Driven two-photon Jaynes–Cummings model with a Kerr term: bounds on ⟨a†²a²⟩

A doublet (σz = ±1, σ₊ = σ₋† = |↑⟩⟨↓|) couples to an untruncated oscillator a. In units of a's quantum,
H = a†a + 0.1σz + 0.5a†²a² + 0.2(a²σ₊ + a†²σ₋) + 1.5(σ₊ + σ₋).
Enclose ⟨a†²a²⟩ in the lowest of the states that H connects to |0,↓⟩ (no quanta).

Bounds are rounded outwards (lower ones down, upper ones up), and pivots are rounded down. Widths come from the printed numbers.

a²σ₊ annihilates |0,↓⟩, and σ₊ and a†²σ₋ alternately generate |0,↓⟩, |0,↑⟩, |2,↓⟩, |2,↑⟩, |4,↓⟩, …. In this chain d(n) = ⟨n|H|n⟩ and β(n) = ⟨n−1|H|n⟩², counting sites from 0.
|2j,↓⟩: d(2j) = 2j − 0.1 + 0.5(2j)(2j−1) = 2j² + j − 0.1, β(2j) = 0.04(2j)(2j−1).
|2j,↑⟩: d(2j+1) = 2j + 0.1 + 0.5(2j)(2j−1) = 2j² + j + 0.1, β(2j+1) = 2.25.
Thus d = −0.1, 0.1, 2.9, 3.1, 9.9, 10.1, 20.9, 21.1, … and β = 0, 2.25, 0.08, 2.25, 0.48, 2.25, 1.2, 2.25, ….

The lowest state is a trial state for H + εa†²a², whose lowest level therefore obeys E(ε) ≤ E(0) + ε⟨a†²a²⟩. So E(0) is needed from above, and E(±ε) from below. The state ψ = (50, −47, 3, −1) has Σψ² = 4719 and Σdψ² = −250 + 220.9 + 26.1 + 3.1 = 0.1, and the links subtract 2(2350√2.25 + 141√0.08 + 3√2.25) ≥ 7138.76, so ⟨H⟩ ≤ (0.1 − 7138.76)/4719 ≤ −1.5127. Its own value of a†²a², (18 + 2)/4719 ≈ 0.00424, is no bound.

For ε = 0.05, d(2j) = 2.2j² + 0.9j − 0.1 and d(2j+1) = 2.2j² + 0.9j + 0.1. For any weight q > 0, a link can lower the energy by at most qψ(n)² + (β/q)ψ(n−1)², by a completed square. So H ≥ diag R, with R(n) = d(n) − q(n) − β(n+1)/q(n+1) and q(0) = 0. The weights q(2j) = 1.6(2j) and q(2j+1) = 4 give
R(2j) = 2.2j² + 0.9j − 0.1 − 1.6(2j) − 0.5625 = 2.2j² − 2.3j − 0.6625,
R(2j+1) = 2.2j² + 0.9j + 0.1 − 4 − 0.025(2j+1) = 2.2j² + 0.85j − 3.925.
Beyond site 3, R(n) ≥ R(4) = 3.5375 ≥ x = −1.5128, so there the pivots of H − x, eliminated inwards by p(n) = d(n) − x − β(n+1)/p(n+1), are at least q(n). From q(4) = 6.4, rounding down:
p(3): 4.7128 − 0.48/6.4 → 4.6378
p(2): 4.5128 − 2.25/4.6378 → 4.0276
p(1): 1.6128 − 0.08/4.0276 → 1.5929
p(0): 1.4128 − 2.25/1.5929 → 0.0002
All are positive, so E(0.05) ≥ −1.5128.

For ε = −0.05, d(2j) = 1.8j² + 1.1j − 0.1 and d(2j+1) = 1.8j² + 1.1j + 0.1. The same q gives R(2j) = 1.8j² − 2.1j − 0.6625 and R(2j+1) = 1.8j² + 1.05j − 3.925. Beyond site 3, R(n) ≥ R(4) = 2.3375 ≥ x = −1.5133, and from q(4) = 6.4:
p(3): 4.5133 − 0.48/6.4 → 4.4383
p(2): 4.3133 − 2.25/4.4383 → 3.8063
p(1): 1.6133 − 0.08/3.8063 → 1.5922
p(0): 1.4133 − 2.25/1.5922 → 0.0001
So E(−0.05) ≥ −1.5133.

Hence ⟨a†²a²⟩ ≥ (−1.5128 + 1.5127)/0.05 = −0.002 (which is trivial) and ⟨a†²a²⟩ ≤ (−1.5127 + 1.5133)/0.05 = 0.012. With more digits in the energies, and ⟨a†²a²⟩ ≈ 0.00542 as the scale:
last site kept | ε | lower | upper | width/⟨a†²a²⟩
1 | ±0.1 | −0.12 | 0.12 | 44
1 | ±0.01 | −1.18 | 1.18 | 435
1 | ±0.001 | −11.8 | 11.8 | 4354
3 | ±0.1 | 0.0049 | 0.0060 | 0.20
3 | ±0.01 | 0.0034 | 0.0075 | 0.76
3 | ±0.001 | −0.015 | 0.026 | 7.6
6 | ±0.1 | 0.00510 | 0.00578 | 0.13
6 | ±0.01 | 0.005385 | 0.005452 | 0.012
6 | ±0.001 | 0.0054150 | 0.0054218 | 0.0013

The curvature −E″(0) ≈ 0.0066 adds about 0.0066|ε| to the width at small ε, while errors in the energies are divided by |ε|. From the row with last site 6 and ε = ±0.001, 0.0054150 ≤ ⟨a†²a²⟩ ≤ 0.0054218.